Diffusion coefficient of an exclusion process with longer or concerted jumps

Each site of an infinite chain is empty (0) or holds a particle (1). Strings of adjacent sites change at these rates:
0100 ⇌ 0010: 4 both ways
0101 ⇌ 0011: 1 both ways
1100 ⇌ 1010: 1 both ways
1101 ⇌ 1011: 1 both ways
110 ⇌ 011: 1 both ways
In equilibrium the sites are independent, and 0, 1 have probabilities 1/2, 1/2. Particles are conserved, so there is no gap: if nothing else is conserved, hydrodynamics predicts that a wave of small wave number k relaxes at the rate Dk². Bound the Green–Kubo coefficient D.

Bounds are rounded outwards (lower ones down, upper ones up). Percentages come from the printed bounds, and the one after “at least” is rounded down.

The density is 1/2, and the particle number's variance per site is χ = 1/4. By the Varadhan–Spohn formula, Dχ is the infimum of ΣPc(d + δG)². The sum is over the forward moves, of probability P, rate c and particle displacement d, and δG is the change in any weighted count G of local patterns. G = 0 gives Dχ ≤ (1/16)(4) + (1/16) + (1/16) + (1/16) + (1/8)(4) = 15/16, so D ≤ 15/4.

Upper bounds. Let N count a pattern, with * for any site. Scaling one count optimally removes b²/A, where b = ΣPc·d·δG and A = ΣPc·δG². For G = N(1*11) − N(11*1), the flux Pc splits by (d, δG) as (1, −1): 9/128, (1, 0): 57/256, (1, 1): 1/8, (1, 2): 5/256, (2, −2): 1/512, (2, −1): 3/128, (2, 0): 19/256, (2, 1): 3/128, (2, 2): 1/512. The distinct gains from a pattern of up to 4 sites that contains no 0, alone or less its mirror image:
G | b | A | D ≤
N(1*11) | 3/64 | 7/32 | 3.710
N(1*11) − N(11*1) | 3/32 | 43/128 | 3.646

Lower bounds. Take other reversible rates a, of either sign, on the same moves, such that forward minus backward rates in a window equal h(window less its last site) − h(window less its first). Then ΣPa·δG = 0 for every G, and Cauchy–Schwarz gives Dχ ≥ (ΣPad)²/Σ(Pa²/c).
With each rule padded to 4 sites (an odd extra site goes on the right), take a = 8 for 0100→0010, 5 for 0101→0011, 5 for 1100→1010, 2 for 1101→1011, 7 for 1100→0110, 7 for 1101→0111. Then h = 8[*1*] − 3[*11] + 3[1*1] + 4[11*], where brackets test a pattern. So Dχ ≥ (3)²/(21/2), and D ≥ 24/7.
With each rule padded to 6 sites (an odd extra site goes on the right), take a = 10 for 001000→000100, 9 for 001001→000101, 9 for 101000→100100, 8 for 101001→100101, 4 for 001010→000110, 5 for 001011→000111, 3 for 101010→100110, 4 for 101011→100111, 4 for 011000→010100, 3 for 011001→010101, 5 for 111000→110100, 4 for 111001→110101, 1 for 011010→010110, 2 for 011011→010111, 2 for 111010→110110, 3 for 111011→110111, 7 for 011000→001100, 7 for 011001→001101, 6 for 011010→001110, 6 for 011011→001111, 6 for 111000→101100, 6 for 111001→101101, 5 for 111010→101110, 5 for 111011→101111. Then h = 10[**1**] − [**1*1] − 6[**11*] + 2[**111] + [*1**1] + 5[*1*1*] − 2[*1*11] + [*11**] + [*111*] + [1**1*] − [1*1**] + [1*11*] − 2[11*1*] + [111**]. So Dχ ≥ (43/16)²/(1047/128), and D ≥ 3.531.

Optimizing over all patterns, or all such rates, within a window:
sites | independent choices of a | D ≥ | D ≤ | seconds
2 | – | – | 3.750 | <0.01
3 | – | – | 3.750 | <0.01
4 | 3 | 3.428 | 3.646 | 0.01
5 | – | – | 3.632 | 0.01
6 | 8 | 3.537 | 3.6262 | 0.07
7 | – | – | 3.6246 | 0.3
8 | 27 | 3.602 | 3.6241 | 1
10 | 102 | 3.6166 | – | 2

So 3.6166 ≤ D ≤ 3.6241, a width of 0.21% of the upper bound. The uncorrelated estimate G = 0 is too high by at least 3.4%. With the same rates at other densities (a on 8 sites, G on 7):
density | bound from G = 0 | D ≥ | D ≤
1/10 | 3.830 | 3.806 | 3.811
1/4 | 3.688 | 3.590 | 3.608
3/4 | 4.188 | 4.119 | 4.128
9/10 | 4.630 | 4.616 | 4.618